Replacing the long-range repulsion in borepin by a short-range lower bound

The molecule is C₆H₇B, with the SMILES B1C=CC=CC=C1. Its seven heavy atoms, numbered in that order, have one π orbital each, and the seven bonds are 1–2–…–7 and 1–7. The Hamiltonian is H = −t Σ hᵢⱼ + Σ εᵢnᵢ + U Σ nᵢ↑nᵢ↓ + Σ Vᵢⱼ(nᵢ − zᵢ)(nⱼ − zⱼ), where hᵢⱼ = Σσ (c†ᵢσ cⱼσ + h.c.) hops along a bond. Here t = 2.4 eV and U = 11.13 eV. The site energy εᵢ is 9 eV on boron 1, and 0 elsewhere. The core charge zᵢ is 0 on atom 1, and 1 elsewhere. The geometry is idealized as flat, with bonds of 1.4 Å and regular rings. The last sum has each pair of atoms once. At r Å apart, Vᵢⱼ is the Mataga–Nishimoto form U/(1 + Ur/14.4) rounded to 0.01 eV, which at the shortest distances gives 5.35 eV at 1.40 Å, 3.77 eV at 2.523 Å and 3.24 eV at 3.15 Å.

E₀ is the lowest energy of this finite Pariser–Parr–Pople model with six π electrons. How much of the repulsion can a short-range model keep, while staying below it as an operator?

Bounds are rounded outwards (lower ones down, upper ones up), and the uniform repulsion W is rounded down. Errors come from the printed numbers, and those marked ≤ are rounded up.

Up to one-body terms the repulsion is ½Σᵢⱼ Vᵢⱼnᵢnⱼ, with Vᵢᵢ = U. Its rows for inequivalent atoms are:
atom 1: 11.13, 5.35, 3.77, 3.24, 3.24, 3.77, 5.35
atom 2: 5.35, 11.13, 5.35, 3.77, 3.24, 3.24, 3.77
atom 3: 3.77, 5.35, 11.13, 5.35, 3.77, 3.24, 3.24
atom 4: 3.24, 3.77, 5.35, 11.13, 5.35, 3.77, 3.24

Put xᵢ = nᵢ − ρᵢ, with ρ = (0.44, 0.89, 0.93, 0.96, 0.96, 0.93, 0.89) rounded from the symmetry-averaged density of H's numerical ground state and adjusted so that Σxᵢ = 0; all eigenvalues below are on such neutral vectors. If V − W is positive semidefinite on them, dropping ½x·(V − W)x can only lower the energy. This is Onsager's argument, and it leaves the repulsion W and a one-body potential. The simpler model's ground state, tried in the full H, also gives an upper bound. A uniform on-site W can be as large as V's least eigenvalue, 4.749 eV. With W = 4.74 eV, the dropped term's mean in H's numerical ground state is spread over V's eigenvectors as follows.

eigenvalue v | ⟨x²⟩ along it | ½(v − 4.74)⟨x²⟩
4.749 (2 modes together) | 1.1654 | 0.005
5.996 (2 modes together) | 0.7834 | 0.492
10.285 (2 modes together) | 0.3420 | 0.948

A small semidefinite program then chooses, for each of two ranges, a W that is positive semidefinite on neutral vectors and makes that mean nearly least, and V − W ⪰ 0 is checked exactly after rounding. An on-site W tuned in the same way gave about the same mean as the uniform one, and is left out. The table has one entry of each symmetry class where some W isn't 0.

atom or pair | V | W up to one bond | W up to two bonds
1 | 11.13 | 6.61 | 7.89
2 | 11.13 | 6.31 | 7.89
3 | 11.13 | 6.29 | 7.89
4 | 11.13 | 6.48 | 7.89
1–2 | 5.35 | 0.98 | 2.11
2–3 | 5.35 | 0.82 | 2.11
3–4 | 5.35 | 0.93 | 2.11
4–5 | 5.35 | 0.98 | 2.11
1–3 | 3.77 | 0 | 0.53
2–4 | 3.77 | 0 | 0.53
2–7 | 3.77 | 0 | 0.53
3–5 | 3.77 | 0 | 0.53

Each interacting model's energy is certified by Cholesky factorization in every spin sector, in about 0.2 s. The best determinant found, which breaks spin symmetry with |n↑ − n↓| up to 0.39, gives −11.0859 eV, which is 1.5718 eV above the last row's upper bound. Errors are measured from that bound, as shares of this correlation energy.

W | largest eigenvalue of V − W | dropped term's mean in H's state | Σ⟨nᵢ↑nᵢ↓⟩ in the simpler model | E₀ ≥ | E₀ ≤ | lower bound's error
none (Hartree) | 10.29 | 6.875 | 1.30 | −21.3357 | −10.7269 | 552%
uniform on-site | 5.55 | 1.445 | 0.91 | −14.2651 | −12.4656 | 102%
up to one bond | 2.91 | 0.476 | 0.85 | −13.1617 | −12.6272 | 32%
up to two bonds | 0.00 | 0.000 | 0.83 | −12.6578 | −12.6577 | ≤0.01%
all of V | 0.00 | 0.000 | 0.83 | −12.6578 | −12.6577 | –

Cutting V off in the fluctuations x, while keeping the one-body potential, isn't safe. Taking U alone or U and the bonds' Vᵢⱼ as W leaves least eigenvalues of −6.38 and −7.52 eV in V − W, and gives energies of about −8.045 and −12.689 eV, the first of which is above E₀.